A lower bound from overlapping impurity models for a C₁₂H₁₀ hydrocarbon with one square and one heptagon in the Hubbard model

The molecule is C₁₂H₁₀, with the SMILES C=C1C=CC=C(C2=CC=C2)C=C1. Its 12 carbons, numbered in that order, have one π orbital each, and the 13 bonds are 1–2–…–10, 11–12, 2–12, 6–11 and 7–10. The Hamiltonian is H = −t Σ hᵢⱼ + U Σ nᵢ↑nᵢ↓, where hᵢⱼ = Σσ (c†ᵢσ cⱼσ + h.c.) hops along a bond. Here t = 1 and U = 3, so energies are in units of t.

We bound E₀, the lowest energy of this finite lattice model with 12 π electrons, by writing H as small impurity models plus free electrons.

Bounds are rounded outwards (lower ones down, upper ones up, after a tiny safety margin that can shift even round values). Gaps and their percentages come from the printed numbers.

The Hückel levels are −2.316, −1.980, −1.437, −1.254, −0.344, 0 (twice), 0.563, 0.819, 1.695, 1.970 and 2.285, so 12 free electrons leave an open shell, with two in the two orbitals at 0. The best determinant found, which breaks spin symmetry with |n↑ − n↓| up to 0.74, gives −7.029 and a Lanczos vector of spin 0 over 853,776 determinants gives E₀ ≤ −8.235. The difference, 1.206, serves as the correlation energy.

Let P be the spin-summed density matrix of free electrons at a temperature τ. For τ = 0.5, the best of seven tried for single atoms, the chemical potential is 0.01 and the occupations, each rounded from its full value, are 1.98, 1.96, 1.89, 1.85, 1.34, 1.01 (×2), 0.50, 0.33, 0.07, 0.04 and 0.02. In P, atom i is tied to just one other orbital, its bath fᵢ ∝ Σ Pᵢⱼcⱼ over j ≠ i. Since 3n↑n↓ = 1.5(n − 1)² + 1.5(n − 1), we take from H, for each atom, the two-orbital piece 1.5(nᵢ − 1)² − vΣσ(c†ᵢσfᵢσ + h.c.) + a(nᵢ − 1) + b(Σσ f†ᵢσfᵢσ − 1), with fᵢ normalized. What remains has no interaction, and the lowest energies of all the parts add up to a lower bound, although the fᵢ overlap. A piece's lowest energy is taken over all electron numbers. Below, fᵢ is row i of 100P, rounded and without its smallest entries, for the first of the equivalent atoms; v, a and b are tuned; and the slack is the piece's mean in the symmetry-averaged trial state less its bound.

atoms | fᵢ ∝ | v | a | b | energy ≥ | slack
1 | 58c₂ − 10c₄ − 10c₁₁ | 0.31 | −0.17 | −0.12 | −0.2233 | 0.074
2 | 58c₁ + 48c₃ + 48c₁₂ − 8c₅ − 7c₆ | 0.74 | −0.13 | −0.2 | −0.9098 | 0.117
3 | 57c₄ + 48c₂ − 8c₆ − 8c₁₁ | 0.49 | −0.22 | −0.21 | −0.4841 | 0.125
4 | 57c₃ + 57c₅ − 10c₁ − 8c₁₁ − 7c₇ − 7c₁₂ + 3c₉ | 0.57 | −0.11 | −0.11 | −0.6146 | 0.093
5 | 57c₄ + 50c₆ − 8c₂ − 8c₁₂ − 5c₈ − 5c₁₀ | 0.51 | −0.21 | −0.21 | −0.5161 | 0.143
6 | 50c₅ + 49c₁₁ + 46c₇ − 14c₉ − 8c₃ − 7c₂ | 0.64 | −0.13 | −0.14 | −0.7336 | 0.131
7 | 46c₆ + 43c₈ + 43c₁₀ − 8c₁₂ − 7c₄ | 0.41 | −0.22 | −0.23 | −0.3613 | 0.151
8, 10 | 50c₉ + 43c₇ − 5c₅ − 5c₁₁ | 0.36 | −0.23 | −0.19 | −0.2898 | 0.129
9 | 50c₈ + 50c₁₀ − 14c₆ + 3c₄ + 3c₁₂ | 0.38 | −0.18 | −0.2 | −0.3178 | 0.111
11 | 59c₁₂ + 49c₆ − 10c₁ − 8c₃ − 8c₄ − 5c₈ − 5c₁₀ | 0.5 | −0.16 | −0.16 | −0.5001 | 0.089
12 | 59c₁₁ + 48c₂ − 8c₅ − 8c₇ − 7c₄ + 3c₉ | 0.48 | −0.18 | −0.15 | −0.4684 | 0.096

The 12 pieces add up to at least −5.7087. H's one-body matrix less theirs has eigenvalues e = −0.652, −0.277, 0.178, 0.221, 0.226, 0.227, 0.229, 0.230, 0.246, 0.907, 1.036 and 1.709, and the remainder is Σ e(n − 1) over those orbitals. With 12 electrons Σ e(n − 1) is at least −4.434, so E₀ ≥ −4.434 − 5.7087 = −10.1427. The 12 pieces' slacks add up to 1.388, which is 73% of the 1.9077 between this and the upper bound.

With P unrounded, τ sets how far the baths reach. A piece can also be a bond with its baths (orthogonalized to it and each other), any one-body terms and tuned shares of U. Each bound is found and verified in about 0.2 s for atoms and 1 s for bonds, and gaps are shares of the correlation energy.

τ | neighbours' share of Σ Pᵢⱼ², i ≠ j | E₀ ≥ from 12 atoms | gap | E₀ ≥ from 13 bonds | gap
0.1 | 87% | −10.686 | 203% | −9.497 | 105%
0.2 | 90% | −10.456 | 184% | −9.365 | 94%
0.3 | 93% | −10.261 | 168% | −9.221 | 82%
0.5 | 97% | −10.124 | 157% | −9.027 | 66%
0.7 | 98% | −10.133 | 157% | −8.925 | 57%
1 | 99% | −10.221 | 165% | −8.877 | 53%
2 | 99.9% | −10.401 | 180% | −8.969 | 61%

Without baths, the bounds and gaps are −14.638 (531%) for atoms, −12.747 (374%) for bonds, −10.751 (209%) for triples and −9.179 (78%) for connected sets of four. At best, −8.877 ≤ E₀ ≤ −8.235. At other U, the best of those temperatures give:

U | best determinant | E₀ ≤ | τ | E₀ ≥ from atoms | gap | τ | E₀ ≥ from bonds | gap
0.5 | −13.252 | −13.303 | 0.1 | −13.667 | 714% | 0.2 | −13.479 | 345%
1 | −11.862 | −12.061 | 0.2 | −12.795 | 369% | 0.5 | −12.394 | 167%
2 | −9.206 | −9.924 | 0.3 | −11.365 | 201% | 0.7 | −10.473 | 76%
4 | −5.561 | −6.933 | 1 | −9.044 | 154% | 1 | −7.602 | 49%
8 | −2.942 | −4.066 | 2 | −5.879 | 161% | 2 | −4.560 | 44%